A triangle in the magnetic field B = 4

The vertices are (0, 0), (4, 0) and (0, 3). Bound the lowest eigenvalue λ₁ of the continuum (−i∇ − A)², with curl A = B and hard walls.

Bounds, including that on |A|, are rounded outwards (lower ones down, upper ones up). Percentages come from the printed bounds.

The flux is 4×6/2π = 3.82 quanta. Take A = B(−0.2x − 0.6y + 0.8, 0.4x + 0.2y − 0.6).

corner | A/B | squared
(0, 0) | (0.8, −0.6) | 1
(4, 0) | (0, 1) | 1
(0, 3) | (−1, 0) | 1

So |A| ≤ 1B, and by the triangle inequality no √λₙ moves faster than 1 per unit of B. If the bound so carried for level n exceeds Ritz value n − 1, Lehmann–Goerisch restores tight lower bounds below n. Each step thus spends at least one level. At B = 0, where Lehmann–Goerisch starts the chain from Liu's bound on a higher level, 4.1989 ≤ λ₁ ≤ 4.1990. Each row carries one bound to the next field, checks it against the Ritz value below it, and encloses λ₁ there.

at the old B | new B | carried bound | Ritz | λ₁
λ₃₂ ≥ 82.69 | 0.02 | (√82.69 − 0.02)² ≥ 82.32 | λ₃₁ ≤ 81.41 | 4.198 to 4.199
λ₂₇ ≥ 71.71 | 0.04 | (√71.71 − 0.02)² ≥ 71.37 | λ₂₆ ≤ 69.67 | 4.199 to 4.200
λ₂₅ ≥ 66.78 | 0.06 | (√66.78 − 0.02)² ≥ 66.45 | λ₂₄ ≤ 63.89 | 4.199 to 4.200
λ₂₄ ≥ 63.01 | 0.08 | (√63.01 − 0.02)² ≥ 62.69 | λ₂₃ ≤ 62.03 | 4.199 to 4.200
λ₂₂ ≥ 59.42 | 0.1 | (√59.42 − 0.02)² ≥ 59.11 | λ₂₁ ≤ 56.54 | 4.199 to 4.200
λ₂₁ ≥ 55.92 | 0.12 | (√55.92 − 0.02)² ≥ 55.62 | λ₂₀ ≤ 54.63 | 4.200 to 4.201
λ₂₀ ≥ 53.78 | 0.14 | (√53.78 − 0.02)² ≥ 53.48 | λ₁₉ ≤ 52.36 | 4.200 to 4.201
λ₁₉ ≥ 51.63 | 0.16 | (√51.63 − 0.02)² ≥ 51.34 | λ₁₈ ≤ 49.82 | 4.200 to 4.201
λ₁₈ ≥ 49.39 | 0.18 | (√49.39 − 0.02)² ≥ 49.10 | λ₁₇ ≤ 48.37 | 4.201 to 4.202
λ₁₇ ≥ 47.86 | 0.34 | (√47.86 − 0.16)² ≥ 45.67 | λ₁₆ ≤ 44.98 | 4.207 to 4.208
λ₁₆ ≥ 44.61 | 0.4 | (√44.61 − 0.06)² ≥ 43.81 | λ₁₅ ≤ 43.26 | 4.210 to 4.211
λ₁₅ ≥ 42.91 | 0.66 | (√42.91 − 0.26)² ≥ 39.57 | λ₁₄ ≤ 39.08 | 4.231 to 4.232
λ₁₄ ≥ 38.84 | 0.74 | (√38.84 − 0.08)² ≥ 37.84 | λ₁₃ ≤ 37.49 | 4.239 to 4.240
λ₁₃ ≥ 37.28 | 0.86 | (√37.28 − 0.12)² ≥ 35.82 | λ₁₂ ≤ 35.54 | 4.254 to 4.255
λ₁₂ ≥ 35.23 | 1.04 | (√35.23 − 0.18)² ≥ 33.12 | λ₁₁ ≤ 32.83 | 4.279 to 4.280
λ₁₁ ≥ 32.65 | 1.26 | (√32.65 − 0.22)² ≥ 30.18 | λ₁₀ ≤ 29.87 | 4.317 to 4.318
λ₁₀ ≥ 29.78 | 1.42 | (√29.78 − 0.16)² ≥ 28.05 | λ₉ ≤ 27.84 | 4.349 to 4.350
λ₉ ≥ 27.74 | 1.76 | (√27.74 − 0.34)² ≥ 24.27 | λ₈ ≤ 24.16 | 4.429 to 4.430
λ₈ ≥ 24.07 | 1.88 | (√24.07 − 0.12)² ≥ 22.90 | λ₇ ≤ 22.78 | 4.461 to 4.462
λ₇ ≥ 22.73 | 2.2 | (√22.73 − 0.32)² ≥ 19.78 | λ₆ ≤ 19.56 | 4.557 to 4.558
λ₆ ≥ 19.54 | 2.54 | (√19.54 − 0.34)² ≥ 16.64 | λ₅ ≤ 16.54 | 4.674 to 4.675
λ₅ ≥ 16.51 | 2.8 | (√16.51 − 0.26)² ≥ 14.46 | λ₄ ≤ 14.36 | 4.774 to 4.775
λ₄ ≥ 14.34 | 3.26 | (√14.34 − 0.46)² ≥ 11.06 | λ₃ ≤ 11.00 | 4.973 to 4.974
λ₃ ≥ 10.99 | 3.76 | (√10.99 − 0.5)² ≥ 7.924 | λ₂ ≤ 7.830 | 5.220 to 5.221
λ₂ ≥ 7.828 | 4 | (√7.828 − 0.24)² ≥ 6.542 | λ₁ ≤ 5.350 | 5.34917 to 5.34919

After 25 steps with 526 quintic functions (9.7 s), 5.34917 ≤ λ₁ ≤ 5.34919, a width of 0.0017% of the magnetic shift, which is about 5.34919 − 4.1989 = 1.15029. The Landau bound λ₁ ≥ B reaches 75% of λ₁, and the diamagnetic bound, which is the field-free 4.1989, reaches 78%. Uncertified, the field-free state has the position covariance C ≈ [0.207, −0.048; −0.048, 0.154], so its shift B² det C/tr C ≈ 1.31 in the best linear gauge is 1.14 times the true one.